Free energy of the three-state Potts antiferromagnet on a two-dimensional net with coordination 3, 4, 6 and 7

The infinite net has sites A, B, C and D in each cell (x,y). The bonds are A–A(0,1), A–B, A–C, A–C(−1,0), A–D, A–D(0,−1), B–B(0,1), C–C(0,1), C–D, C–D(0,−1) and their translates, where a bare letter means cell 0. Each site has one of the colours a, b, c, and δᵢⱼ is 1 for equal colours and 0 otherwise. The Boltzmann weight has a factor (1/3)^δᵢⱼ for each bond. Z sums these weights on a box of N sites with free boundaries. Bound p = lim (ln Z)/N, which is −βf per site.

Bounds are rounded outwards (lower ones down, upper ones up). Gaps and percentages come from the printed numbers.

Label sublattices by y mod 2, and give the states a, b, c independent probabilities (1/70, 1/7, 59/70) on A₀; (59/70, 1/7, 1/70) on A₁; (25/41, 13/41, 3/41) on B₀; (3/41, 13/41, 25/41) on B₁; (4/5, 7/40, 1/40) on C₀; (1/40, 7/40, 4/5) on C₁; (4/21, 13/21, 4/21) on D. By Gibbs–Bogoliubov, p is at least any state's entropy plus its mean log weight, here 0.7111 + 0.3925 ln(1/3), so p ≥ 0.2798.

Order the sites by y, then x, then letter, and write the weight as a product of one factor W per site, which depends on that site and on a few earlier ones, its shield. Summing over the last site turns its W into a number R(shield), and so on backwards, so each site multiplies Z by between min R and max R. Moving a positive factor from some sites in one W to their translates in another leaves p unchanged, and can make R more even. Each site is numbered 0, and its shield 1, 2, … is the first k of its list, but always includes those before the semicolon, with which it interacts.
A: C(−1,0), D(0,−1), A(0,−1); C(0,−1), B(0,−1), D(−1,0), D(1,−1), A(1,−1)
B: A, B(0,−1); D(−1,0), C(−1,0), C(0,−1), D(0,−1), A(−1,0), D(1,−1)
C: A, D(0,−1), C(0,−1); D(1,−1), A(1,−1), C(1,−1), B(1,−1), D(−1,0)
D: C, A; D(−1,0), C(−1,0), B, D(1,−1), A(−1,0), A(1,−1)
Shield states are listed up to permuting the colours.

With nothing moved, only the sites that interact with site 0 matter.
A: W = (1/3)^(δ₀₁ + δ₀₂ + δ₀₃), so R(aaa) = 1/27 + 2 = 55/27, R(aab) = R(aba) = R(abb) = 1/9 + 1/3 + 1 = 13/9, R(abc) = 3×1/3 = 1.
B: W = (1/3)^(δ₀₁ + δ₀₂), so R(aa) = 1/9 + 2 = 19/9, R(ab) = 2×1/3 + 1 = 5/3.
C: W = (1/3)^(δ₀₁ + δ₀₂ + δ₀₃), so R(aaa) = 1/27 + 2 = 55/27, R(aab) = R(aba) = R(abb) = 1/9 + 1/3 + 1 = 13/9, R(abc) = 3×1/3 = 1.
D: W = (1/3)^(δ₀₁ + δ₀₂), so R(aa) = 1/9 + 2 = 19/9, R(ab) = 2×1/3 + 1 = 5/3.
Hence 1 × 5/3 × 1 × 5/3 ≤ e^(4p) ≤ 55/27 × 19/9 × 55/27 × 19/9, and 0.255 ≤ p ≤ 0.730.

At k = 2, move factors from 2,3 of A to 0,2 of D; 1,2 of C to 0,2 of A and 1,2 of D to 0,1 of C.
A: W = (1/3)^(δ₀₁ + δ₀₂ + δ₀₃) · (3/4)^(−δ₀₂ + δ₂₃), so R(aaa) = 1/27 + 2×3/4 = 83/54, R(aab) = 4/27 + 1/3 + 1 = 40/27, R(aba) = 1/9 + 4/9 + 1 = 14/9, R(abb) = R(abc) = 1/4 + 1/9 + 3/4 = 10/9.
B: W = (1/3)^(δ₀₁ + δ₀₂), so R(aa) = 1/9 + 2 = 19/9, R(ab) = 2×1/3 + 1 = 5/3.
C: W = (1/3)^(δ₀₁ + δ₀₂ + δ₀₃) · (3/4)^δ₁₂ · (5/4)^δ₀₁, so R(aaa) = 5/144 + 2×3/4 = 221/144, R(aab) = 5/48 + 1/4 + 3/4 = 53/48, R(aba) = 5/36 + 1/3 + 1 = 53/36, R(abb) = 5/12 + 1/9 + 1 = 55/36, R(abc) = 5/12 + 2×1/3 = 13/12.
D: W = (1/3)^(δ₀₁ + δ₀₂) · (4/3)^δ₀₂ · (4/5)^δ₁₂, so R(aa) = 16/135 + 2×4/5 = 232/135, R(ab) = 1/3 + 4/9 + 1 = 16/9.
Hence 10/9 × 5/3 × 13/12 × 232/135 ≤ e^(4p) ≤ 14/9 × 19/9 × 221/144 × 16/9, and 0.309 ≤ p ≤ 0.549.

At k = 5, move factors from 2,3 of A to 0,2 of D; 1,2 of B to 0,5 of A; 1,2 of C to 0,2 of A; 1,3 of C to 0,4 of A; 2,3 of C to 0,1 of D and 1,2 of D to 0,1 of C.
A: W = (1/3)^(δ₀₁ + δ₀₂ + δ₀₃) · (4/5)^(−δ₀₅ + δ₂₃) · (11/9)^(δ₀₂ + δ₀₄). The 41 sums run from R(abcac) = 2×0.407 + 0.417 = 1.231 to R(aaabb) = 0.036 + 1.222 + 0.800 = 2.058.
B: W = (1/3)^(δ₀₁ + δ₀₂) · (4/5)^δ₁₂, so R(aaaaa) = R(aaaab) = R(aaaba) = R(aaabb) = R(aaabc) = R(aabaa) = R(aabab) = R(aabac) = R(aabba) = R(aabbb) = R(aabbc) = R(aabca) = R(aabcb) = R(aabcc) = 4/45 + 2×4/5 = 76/45, and otherwise R = 5/3.
C: W = (1/3)^(δ₀₁ + δ₀₂ + δ₀₃) · (9/11)^(δ₁₂ + δ₁₃) · (11/14)^δ₂₃ · (13/11)^δ₀₁. The 41 sums run from R(abcaa) = 0.3939 + 2×0.3333 ≈ 1.061 to R(aabaa) = 0.107 + 0.273 + 0.818 = 1.198.
D: W = (1/3)^(δ₀₁ + δ₀₂) · (5/4)^δ₀₂ · (14/11)^δ₀₁ · (11/13)^δ₁₂, so R(aaaaa) = R(aaaab) = R(aaaba) = R(aaabb) = R(aaabc) = R(aabaa) = R(aabab) = R(aabac) = R(aabba) = R(aabbb) = R(aabbc) = R(aabca) = R(aabcb) = R(aabcc) = 35/234 + 2×11/13 = 431/234, and otherwise R = 81/44.
Hence, rounding outwards, 1.231 × 5/3 × 1.060 × 81/44 ≤ e^(4p) ≤ 2.059 × 76/45 × 1.199 × 431/234, and 0.346 ≤ p ≤ 0.510.

Next, arbitrary moved factors are optimized for each side separately, the lower one by a local search. The upper bound is then the Markov entropy decomposition, which replaces the entropy per site by that of a site given its shield. Gaps are relative to Δ = p − 0.1831, the gain over uniformly random states, which is 0.259 at the midpoint of the best bounds.
k | shield states | p ≥ | p ≤ | gap/Δ | time
2 | 14 | 0.332 | 0.538 | 80% | 0.07 s
3 | 20 | 0.332 | 0.538 | 80% | 0.04 s
4 | 56 | 0.366 | 0.510 | 56% | 0.07 s
5 | 164 | 0.399 | 0.474 | 29% | 0.1 s
6 | 488 | 0.408 | 0.468 | 23% | 0.2 s
7 | 1,460 | 0.417 | 0.464 | 18% | 0.7 s
8 | 4,376 | 0.425 | 0.460 | 14% | 4 s

The Bethe approximation, 0.4703, lies 4.0% of Δ above the best upper bound. At k = 6, the upper bound is 0.730 with nothing moved, no better with one-site factors, 0.487 with pairs, 0.469 with triples and 0.468 with four-site factors, as with all factors.

The local distribution that attains the k = 8 upper bound has, uncertified, ⟨δᵢⱼ⟩ = 0.141, against 0.157 in the product state. With the weight (1/3)^(δᵢⱼ) changed to w^(δᵢⱼ), the bounds on p are these.
w | product state ≥ | k = 6 ≥ | k = 6 ≤
1/8 | 0.123 | −0.003 | 0.262
1/5 | 0.161 | 0.180 | 0.333
1/4 | 0.197 | 0.275 | 0.382
1/3 | 0.279 | 0.408 | 0.468
2/5 | 0.365 | 0.499 | 0.537
1/2 | 0.520 | 0.622 | 0.640
2/3 | 0.760 | 0.7989 | 0.8029